Heisenberg network of five spins with a mode that stretches one bond and shortens another

With Pauli matrices X, Y, Z, and no cut-off on the quanta, whose energy is the unit,
H = h + a†a + gV(a + a†), g = 0.6,
h = 0.5(Z₁ + Z₂ + Z₃ + Z₄ + Z₅) + 0.5(X₁X₂ + Y₁Y₂ + Z₁Z₂ + X₁X₄ + Y₁Y₄ + Z₁Z₄ + X₂X₃ + Y₂Y₃ + Z₂Z₃ + X₂X₅ + Y₂Y₅ + Z₂Z₅ + X₃X₄ + Y₃Y₄ + Z₃Z₄ + X₄X₅ + Y₄Y₅ + Z₄Z₅),
V = X₁X₂ + Y₁Y₂ + Z₁Z₂ − X₃X₄ − Y₃Y₄ − Z₃Z₄.
Enclose the lowest energy E.

Bounds, which may include a small safety margin, are rounded outwards (lower ones down, upper ones up). Gaps come from the printed numbers.

h has the lowest level −5.500. With |A|² = A†A, dropping |a + gV|² leaves h − 0.36V² ≥ −9.649, where
V² = 6 − 2(X₁X₂ + Y₁Y₂ + Z₁Z₂ + X₃X₄ + Y₃Y₄ + Z₃Z₄) − 2(X₁X₂X₃X₄ + X₁X₂Y₃Y₄ + X₁X₂Z₃Z₄ + Y₁Y₂X₃X₄ + Y₁Y₂Y₃Y₄ + Y₁Y₂Z₃Z₄ + Z₁Z₂X₃X₄ + Z₁Z₂Y₃Y₄ + Z₁Z₂Z₃Z₄).
The bound ignores the commutators
C = [h, V] = i(X₁Y₂Z₃ − X₁Z₂Y₃ − Y₁X₂Z₃ + Y₁Z₂X₃ + Z₁X₂Y₃ − Z₁Y₂X₃ − X₁Y₂Z₄ + X₁Z₂Y₄ + Y₁X₂Z₄ − Y₁Z₂X₄ − Z₁X₂Y₄ + Z₁Y₂X₄ + X₁Y₂Z₅ − X₁Z₂Y₅ − Y₁X₂Z₅ + Y₁Z₂X₅ + Z₁X₂Y₅ − Z₁Y₂X₅ − X₁Y₃Z₄ + X₁Z₃Y₄ + Y₁X₃Z₄ − Y₁Z₃X₄ − Z₁X₃Y₄ + Z₁Y₃X₄ + X₂Y₃Z₄ − X₂Z₃Y₄ − Y₂X₃Z₄ + Y₂Z₃X₄ + Z₂X₃Y₄ − Z₂Y₃X₄ − X₃Y₄Z₅ + X₃Z₄Y₅ + Y₃X₄Z₅ − Y₃Z₄X₅ − Z₃X₄Y₅ + Z₃Y₄X₅),
D = [V, C] = 8(X₁X₃ + Y₁Y₃ + Z₁Z₃ − X₁X₄ − Y₁Y₄ − Z₁Z₄ − X₂X₃ − Y₂Y₃ − Z₂Z₃ + X₂X₄ + Y₂Y₄ + Z₂Z₄) + 4(X₁X₅ + Y₁Y₅ + Z₁Z₅ − X₂X₅ − Y₂Y₅ − Z₂Z₅ + X₃X₅ + Y₃Y₅ + Z₃Z₅ − X₄X₅ − Y₄Y₅ − Z₄Z₅) + 8(X₁Y₂X₃Y₄ − X₁Y₂Y₃X₄ + X₁Z₂X₃Z₄ − X₁Z₂Z₃X₄ − Y₁X₂X₃Y₄ + Y₁X₂Y₃X₄ + Y₁Z₂Y₃Z₄ − Y₁Z₂Z₃Y₄ − Z₁X₂X₃Z₄ + Z₁X₂Z₃X₄ − Z₁Y₂Y₃Z₄ + Z₁Y₂Z₃Y₄),
C†C = 36 − 10(X₁X₂ + Y₁Y₂ + Z₁Z₂ + X₃X₄ + Y₃Y₄ + Z₃Z₄) + 2(X₁X₅ + Y₁Y₅ + Z₁Z₅ + X₃X₅ + Y₃Y₅ + Z₃Z₅) − 6(X₂X₅ + Y₂Y₅ + Z₂Z₅ + X₄X₅ + Y₄Y₅ + Z₄Z₅) − 8(X₁X₂X₃X₄ + X₁X₂Y₃Y₄ + X₁X₂Z₃Z₄ + Y₁Y₂X₃X₄ + Y₁Y₂Y₃Y₄ + Y₁Y₂Z₃Z₄ + Z₁Z₂X₃X₄ + Z₁Z₂Y₃Y₄ + Z₁Z₂Z₃Z₄) − 2(X₁Y₂X₃Y₄ − X₁Y₂Y₃X₄ + X₁Z₂X₃Z₄ − X₁Z₂Z₃X₄ − Y₁X₂X₃Y₄ + Y₁X₂Y₃X₄ + Y₁Z₂Y₃Z₄ − Y₁Z₂Z₃Y₄ − Z₁X₂X₃Z₄ + Z₁X₂Z₃X₄ − Z₁Y₂Y₃Z₄ + Z₁Y₂Z₃Y₄) − 4(X₁X₂X₃X₅ + X₁Y₂X₃Y₅ + X₁Z₂X₃Z₅ + Y₁X₂Y₃X₅ + Y₁Y₂Y₃Y₅ + Y₁Z₂Y₃Z₅ + Z₁X₂Z₃X₅ + Z₁Y₂Z₃Y₅ + Z₁Z₂Z₃Z₅ − X₁X₂X₄X₅ − X₁Y₂Y₄X₅ − X₁Z₂Z₄X₅ − Y₁X₂X₄Y₅ − Y₁Y₂Y₄Y₅ − Y₁Z₂Z₄Y₅ − Z₁X₂X₄Z₅ − Z₁Y₂Y₄Z₅ − Z₁Z₂Z₄Z₅ + X₁X₃X₄X₅ + X₁X₃Y₄Y₅ + X₁X₃Z₄Z₅ + Y₁Y₃X₄X₅ + Y₁Y₃Y₄Y₅ + Y₁Y₃Z₄Z₅ + Z₁Z₃X₄X₅ + Z₁Z₃Y₄Y₅ + Z₁Z₃Z₄Z₅ − X₂X₃X₄X₅ − X₂Y₃X₄Y₅ − X₂Z₃X₄Z₅ − Y₂X₃Y₄X₅ − Y₂Y₃Y₄Y₅ − Y₂Z₃Y₄Z₅ − Z₂X₃Z₄X₅ − Z₂Y₃Z₄Y₅ − Z₂Z₃Z₄Z₅).

Eigenstates have ⟨[H, Va]⟩ = ⟨(C − V)a − gV²⟩ = 0. Adding cg times this and its adjoint turns the square into |a + g(1 − c)V − gcC|², and leaves h − g²[(1 + c²)V² − c(1 − c)D + c²C†C]. Its lowest level, a lower bound on E for any c, is at least −9.164 at c = 0.02, −8.942 at 0.03, −8.537 at 0.05, −9.754 at 0.1 and −11.105 at 0.15 (near the best of eleven values tried, 20 ms in all). For c = 0.05 the operator is
h − 0.3609V² + 0.0171D − 0.0009C†C.

The adiabatic bound works with the coordinate q = (a + a†)/2 instead. The zero-point energy of an oscillator of frequency κ gives a†a ≥ (1 − κ²)q² − (1 − κ)/2, and what is left can be minimized at each q. The lowest level of h + 1.2qV is concave in q, so it lies above its chords, and its slope is at most 4.92 in size. At q = 0, ±0.4, …, ±3.2 it is at least −5.501, −5.862, −7.04, −8.686, −10.483, −12.335, −14.212, −16.102, −18. With κ = 0.05 the worst piece is −2.95 − 4.6925q + 0.9975q² − 0.475, at q ≈ 2.352, so E ≥ −8.944. A finer and wider grid gives −8.943 at κ = 0.05, and a coherent state at q = 2.4 gives E ≤ −8.451.

Ritz gives −5.960 with 1 quantum, −6.403 with 2, −7.336 with 4, −8.242 with 8 and −8.46478 with 16. From below, E ≥ x if every 32×32 pivot Fₙ = h + n − x − (n + 1)g²VFₙ₊₁⁻¹V is positive, where a completed square shows Fₙ ≥ n/2 for large n. With that and Ritz at 42 quanta, E is in [−8.4653585, −8.4653584] (0.1 s). Relative to the shift from h's level (≈ 2.97) the gaps are 40% (square), 2.4% (commutator) and 16% (adiabatic).

uncertified means | h | V² | D | C†C
lowest level at c = 0 | −4.29 | 14.88 | 71.07 | 99.75
at c = 0.05 | −4.27 | 14.94 | 71.02 | 99.34
Ritz state, with ⟨a†a⟩ ≈ 5.5 | −2.94 | 15.71 | 11.36 | 91.66

As g varies, with the lower bounds on the left:
g | square | commutator (c) | adiabatic (κ) | E | coherent state
0.15 | −5.630 | −5.549 (0.15) | −5.541 (0.92) | [−5.527, −5.526] | −5.499
0.3 | −6.152 | −5.732 (0.15) | −5.701 (0.6) | [−5.634, −5.633] | −5.499
0.45 | −7.424 | −6.415 (0.1) | −6.606 (0.1) | [−6.228, −6.227] | −6.125
0.6 | −9.649 | −8.537 (0.05) | −8.943 (0.05) | [−8.466, −8.465] | −8.451
0.9 | −16.625 | −15.579 (0.02) | −16.041 (0) | [−15.543, −15.542] | −15.532
1.2 | −26.631 | −25.699 (0.01) | −26.085 (0) | [−25.585, −25.584] | −25.582